Rabi model with a Stark term and a Kerr term: which of two sectors lies lower

A doublet (σz = ±1, σ₊ = σ₋† = |↑⟩⟨↓|) couples to an untruncated oscillator a. In units of a's quantum,
H = a†a + 2.5σz − 0.1σz a†a + 0.05a†²a² + 1.5(a + a†)(σ₊ + σ₋).
E₁ is the lowest energy among the states that H connects to |0,↓⟩ (no quanta), and E₂ the same for |0,↑⟩. Enclose E₂ − E₁.

Bounds are rounded outwards (lower ones down, upper ones up), and pivots are rounded down. Gaps come from the printed numbers.

First sector. aσ₊ annihilates |0,↓⟩, and a†σ₊ and a†σ₋ alternately generate |0,↓⟩, |1,↑⟩, |2,↓⟩, |3,↑⟩, |4,↓⟩, …. In this chain d(n) = ⟨n|H|n⟩ and β(n) = ⟨n−1|H|n⟩², counting sites from 0.
|2j,↓⟩: d(2j) = 2j − 2.5 + 0.1(2j) + 0.05(2j)(2j−1) = 0.2j² + 2.1j − 2.5, β(2j) = 2.25(2j).
|2j+1,↑⟩: d(2j+1) = (2j+1) + 2.5 − 0.1(2j+1) + 0.05(2j+1)(2j) = 0.2j² + 1.9j + 3.4, β(2j+1) = 2.25(2j+1).
Thus d = −2.5, 3.4, −0.2, 5.5, 2.5, 8, 5.6, 10.9, … and β = 0, 2.25, 4.5, 6.75, 9, 11.25, 13.5, 15.75, ….

Second sector. aσ₋ annihilates |0,↑⟩, and a†σ₋ and a†σ₊ alternately generate |0,↑⟩, |1,↓⟩, |2,↑⟩, |3,↓⟩, |4,↑⟩, ….
|2j,↑⟩: d(2j) = 2j + 2.5 − 0.1(2j) + 0.05(2j)(2j−1) = 0.2j² + 1.7j + 2.5, β(2j) = 2.25(2j).
|2j+1,↓⟩: d(2j+1) = (2j+1) − 2.5 + 0.1(2j+1) + 0.05(2j+1)(2j) = 0.2j² + 2.3j − 1.4, β(2j+1) = 2.25(2j+1).
Thus d = 2.5, −1.4, 4.4, 1.1, 6.7, 4, 9.4, 7.3, … and β = 0, 2.25, 4.5, 6.75, 9, 11.25, 13.5, 15.75, ….

In the first sector, ψ = (50, −19, 22, −9, 6, −2) has Σψ² = 3466 and Σdψ² = −6250 + 1227.4 − 96.8 + 445.5 + 90 + 32 = −4551.9, and the links subtract 2(950√2.25 + 418√4.5 + 198√6.75 + 54√9 + 12√11.25) ≥ 6056.7, so ⟨H⟩ ≤ (−4551.9 − 6056.7)/3466 ≤ −3.06. For any weight q > 0, a link can lower the energy by at most qψ(n)² + (β/q)ψ(n−1)², by a completed square. So H ≥ diag R, with R(n) = d(n) − q(n) − β(n+1)/q(n+1) and q(0) = 0. In the second sector, q(2j) = 1.5(2j) and q(2j+1) = 2j+1 give
R(2j) = 0.2j² + 1.7j + 2.5 − 1.5(2j) − 2.25 = 0.2j² − 1.3j + 0.25,
R(2j+1) = 0.2j² + 2.3j − 1.4 − (2j+1) − 1.5 = 0.2j² + 0.3j − 3.9.
Beyond site 6, R(n) ≥ R(8) = −1.75 ≥ x = −2.791, so there the pivots of H − x, eliminated inwards by p(n) = d(n) − x − β(n+1)/p(n+1), are at least q(n). From q(7) = 7, rounding down:
p(6): 12.191 − 15.75/7 → 9.941
p(5): 6.791 − 13.5/9.941 → 5.432
p(4): 9.491 − 11.25/5.432 → 7.419
p(3): 3.891 − 9/7.419 → 2.677
p(2): 7.191 − 6.75/2.677 → 4.669
p(1): 1.391 − 4.5/4.669 → 0.427
p(0): 5.291 − 2.25/0.427 → 0.021
All are positive, so E₂ ≥ −2.791 > −3.06 ≥ E₁.

Conversely, for E₂, ψ = (14, −50, 23, −22, 9, −5, 2) has Σψ² = 3819 and Σdψ² = 490 − 3500 + 2327.6 + 532.4 + 542.7 + 100 + 37.6 = 530.3, and the links subtract 2(700√2.25 + 1150√4.5 + 506√6.75 + 198√9 + 45√11.25 + 10√13.5) ≥ 11171.6, so ⟨H⟩ ≤ (530.3 − 11171.6)/3819 ≤ −2.786. For E₁, q(2j) = 2j and q(2j+1) = 1.5(2j+1) give
R(2j) = 0.2j² + 2.1j − 2.5 − 2j − 1.5 = 0.2j² + 0.1j − 4,
R(2j+1) = 0.2j² + 1.9j + 3.4 − 1.5(2j+1) − 2.25 = 0.2j² − 1.1j − 0.35.
Beyond site 5, R(n) ≥ R(6) = −1.9 ≥ x = −3.065, and from q(6) = 6:
p(5): 11.065 − 13.5/6 → 8.815
p(4): 5.565 − 11.25/8.815 → 4.288
p(3): 8.565 − 9/4.288 → 6.466
p(2): 2.865 − 6.75/6.466 → 1.821
p(1): 6.465 − 4.5/1.821 → 3.993
p(0): 0.565 − 2.25/3.993 → 0.001
Hence 0.269 ≤ E₂ − E₁ ≤ −2.786 + 3.065 = 0.279.

With more digits, and the two gaps' sum relative to the splitting of about 0.274:
last site kept | E₁ | E₂ | both gaps/splitting | decided | time
1 | [−3.70, −2.85] | [−3.40, −1.91] | 8.5 | no | 6 ms
2 | [−3.16, −2.97] | [−3.40, −2.50] | 4.0 | no | 6 ms
4 | [−3.067, −3.054] | [−2.794, −2.758] | 0.18 | yes | 8 ms
7 | [−3.063192, −3.063118] | [−2.78909, −2.78882] | 0.0013 | yes | 6 ms
9 | [−3.06316962, −3.06316865] | [−2.7890488, −2.7890453] | 1.6e-5 | yes | 8 ms
So 0.2741198 ≤ E₂ − E₁ ≤ 0.2741244 from the last row, against 1.1 without the coupling. The last row's upper states have ⟨a†a⟩ ≈ 0.497 and ⟨σz⟩ ≈ −0.748, against ⟨a†a⟩ ≈ 1.44 and ⟨σz⟩ ≈ −0.581 (uncertified).

With the couplings scaled by λ:
λ | E₂ − E₁
0.25 | [1.03, 1.04]
0.5 | [0.864, 0.865]
0.75 | [0.591, 0.592]
1 | [0.274, 0.275]
1.25 | [0.0624, 0.0625]
1.5 | [0.00794, 0.00795]
2 | [0.0000536, 0.0000537]